Pair creation of bosons on a triangle with a tail

The a are boson annihilation operators. Enclose the lowest eigenvalue E₀ of
  (a) H = 5a₁†a₁ + 5a₂†a₂ + 7a₃†a₃ + 7a₄†a₄ + (a₁a₂ + 2a₁a₃ + a₂a₃ + 3a₃a₄ + h.c.)
  (b) H = 11a₁†a₁ + 11a₂†a₂ + 8a₃†a₃ + 8a₄†a₄ + (3a₁a₂ + 2a₁a₃ + 2a₂a₃ + 3a₃a₄ + h.c.)
  (c) H = 7a₁†a₁ + 7a₂†a₂ + 7a₃†a₃ + 7a₄†a₄ − (2a₁a₂ + 2a₁a₃ + 2a₂a₃ + 2a₃a₄ + h.c.)
  (d) H = 6a₁†a₁ + 6a₂†a₂ + 9a₃†a₃ + 6a₄†a₄ + (2a₁a₂ − 2a₁a₃ − 2a₂a₃ + a₃a₄ + h.c.)

Bounds are rounded outwards (lower ones down, upper ones up). Percentages come from the rounded numbers as printed.

(a) Write |A|² for A†A, and share each pair term between the squares of its two sites:
  |8a₁ + a₂† + 2a₃†|² = 5 + 64a₁†a₁ + a₂†a₂ + 4a₃†a₃ + (8a₁a₂ + 16a₁a₃ + 2a₃†a₂ + h.c.)
  |a₁† + 8a₂ + a₃†|² = 2 + a₁†a₁ + 64a₂†a₂ + a₃†a₃ + (8a₁a₂ + a₃†a₁ + 8a₂a₃ + h.c.)
  |2a₁† + a₂† + 12a₃ + 3a₄†|² = 14 + 4a₁†a₁ + a₂†a₂ + 144a₃†a₃ + 9a₄†a₄ + (2a₂†a₁ + 24a₁a₃ + 6a₄†a₁ + 12a₂a₃ + 3a₄†a₂ + 36a₃a₄ + h.c.)
  |a₃† + 4a₄|² = 1 + a₃†a₃ + 16a₄†a₄ + (4a₃a₄ + h.c.)
Subtracting these from H with weights 1/16, 1/16, 1/24, 3/8 leaves R, where
  48R = −67 + 37a₁†a₁ + 43a₂†a₂ + 15a₃†a₃ + 30a₄†a₄ − (4a₂†a₁ + 3a₃†a₁ + 12a₄†a₁ + 6a₃†a₂ + 6a₄†a₂ + h.c.).
Its quadratic part is diagonally dominant, hence nonnegative, so E₀ ≥ −67/48 ≥ −1.3959.

For an upper bound, take (14 − a₁†a₂† − 2a₁†a₃† − a₂†a₃† − 3a₃†a₄†)|0⟩. With amplitudes v₀ and vᵢⱼ, pair couplings g and frequencies ω, the energy is 2v₀Σ gᵢⱼvᵢⱼ + Σ (ωᵢ + ωⱼ)vᵢⱼ² over the squared norm. So ⟨H⟩ = [28·(−15) + 10 + 12·4 + 12 + 14·9]/211 = −224/211 ≤ −1.0616.

Hence −1.3959 ≤ E₀ ≤ −1.0616, a gap of 31% of the trial energy's depth below the vacuum (at 0). Numerically (uncertified) E₀ ≈ −1.2747, so the upper bound has 64% of the slack.

(b) Take
  |20a₁ + 3a₂† + 2a₃†|² = 13 + 400a₁†a₁ + 9a₂†a₂ + 4a₃†a₃ + (60a₁a₂ + 40a₁a₃ + 6a₃†a₂ + h.c.)
  |3a₁† + 20a₂ + 2a₃†|² = 13 + 9a₁†a₁ + 400a₂†a₂ + 4a₃†a₃ + (60a₁a₂ + 6a₃†a₁ + 40a₂a₃ + h.c.)
  |2a₁† + 2a₂† + 14a₃ + 3a₄†|² = 17 + 4a₁†a₁ + 4a₂†a₂ + 196a₃†a₃ + 9a₄†a₄ + (4a₂†a₁ + 28a₁a₃ + 6a₄†a₁ + 28a₂a₃ + 6a₄†a₂ + 42a₃a₄ + h.c.)
  |3a₃† + 14a₄|² = 9 + 9a₃†a₃ + 196a₄†a₄ + (42a₃a₄ + h.c.)
Subtracting these from H with weights 1/40, 1/40, 1/28, 1/28 leaves R, where
  280R = −442 + 177a₁†a₁ + 177a₂†a₂ + 134a₃†a₃ + 190a₄†a₄ − (40a₂†a₁ + 42a₃†a₁ + 60a₄†a₁ + 42a₃†a₂ + 60a₄†a₂ + h.c.).
Its quadratic part is diagonally dominant, hence nonnegative, so E₀ ≥ −221/140 ≥ −1.5786.

For an upper bound, take (10 − a₁†a₂† − a₁†a₃† − a₂†a₃† − 2a₃†a₄†)|0⟩. So ⟨H⟩ = [20·(−13) + 22 + 19 + 19 + 16·4]/107 = −136/107 ≤ −1.2710.

Hence −1.5786 ≤ E₀ ≤ −1.2710, a gap of 24% of the trial energy's depth below the vacuum (at 0). Numerically E₀ ≈ −1.4871, so the upper bound has 70% of the slack.

(c) Take
  |6a₁ − a₂† − a₃†|² = 2 + 36a₁†a₁ + a₂†a₂ + a₃†a₃ − (6a₁a₂ + 6a₁a₃ − a₃†a₂ + h.c.)
  |−a₁† + 6a₂ − a₃†|² = 2 + a₁†a₁ + 36a₂†a₂ + a₃†a₃ − (6a₁a₂ − a₃†a₁ + 6a₂a₃ + h.c.)
  |−a₁† − a₂† + 6a₃ − a₄†|² = 3 + a₁†a₁ + a₂†a₂ + 36a₃†a₃ + a₄†a₄ + (a₂†a₁ − 6a₁a₃ + a₄†a₁ − 6a₂a₃ + a₄†a₂ − 6a₃a₄ + h.c.)
  |−a₃† + 6a₄|² = 1 + a₃†a₃ + 36a₄†a₄ − (6a₃a₄ + h.c.)
Subtracting these from H with weights 1/6, 1/6, 1/6, 1/6 leaves R, where
  6R = −8 + 4a₁†a₁ + 4a₂†a₂ + 3a₃†a₃ + 5a₄†a₄ − (a₂†a₁ + a₃†a₁ + a₄†a₁ + a₃†a₂ + a₄†a₂ + h.c.).
Its quadratic part is diagonally dominant, hence nonnegative, so E₀ ≥ −4/3 ≥ −1.3334.

For an upper bound, take (15 + 2a₁†a₂† + 2a₁†a₃† + 2a₂†a₃† + 2a₃†a₄†)|0⟩. So ⟨H⟩ = [30·(−16) + 14·4 + 14·4 + 14·4 + 14·4]/241 = −256/241 ≤ −1.0622.

Hence −1.3334 ≤ E₀ ≤ −1.0622, a gap of 26% of the trial energy's depth below the vacuum (at 0). Numerically E₀ ≈ −1.2426, so the upper bound has 67% of the slack.

(d) Take
  |5a₁ + a₂† − a₃†|² = 2 + 25a₁†a₁ + a₂†a₂ + a₃†a₃ + (5a₁a₂ − 5a₁a₃ − a₃†a₂ + h.c.)
  |a₁† + 5a₂ − a₃†|² = 2 + a₁†a₁ + 25a₂†a₂ + a₃†a₃ + (5a₁a₂ − a₃†a₁ − 5a₂a₃ + h.c.)
  |−2a₁† − 2a₂† + 16a₃ + a₄†|² = 9 + 4a₁†a₁ + 4a₂†a₂ + 256a₃†a₃ + a₄†a₄ + (4a₂†a₁ − 32a₁a₃ − 2a₄†a₁ − 32a₂a₃ − 2a₄†a₂ + 16a₃a₄ + h.c.)
  |a₃† + 10a₄|² = 1 + a₃†a₃ + 100a₄†a₄ + (10a₃a₄ + h.c.)
Subtracting these from H with weights 1/5, 1/5, 1/32, 1/20 leaves R, where
  160R = −181 + 108a₁†a₁ + 108a₂†a₂ + 88a₃†a₃ + 155a₄†a₄ − (20a₂†a₁ − 32a₃†a₁ − 10a₄†a₁ − 32a₃†a₂ − 10a₄†a₂ + h.c.).
Its quadratic part is diagonally dominant, hence nonnegative, so E₀ ≥ −181/160 ≥ −1.1313.

For an upper bound, take (15 − 2a₁†a₂† + 2a₁†a₃† + 2a₂†a₃† − a₃†a₄†)|0⟩. So ⟨H⟩ = [30·(−13) + 12·4 + 15·4 + 15·4 + 15]/238 = −207/238 ≤ −0.8697.

Hence −1.1313 ≤ E₀ ≤ −0.8697, a gap of 30% of the trial energy's depth below the vacuum (at 0). Numerically E₀ ≈ −1.0054, so the upper bound has 52% of the slack.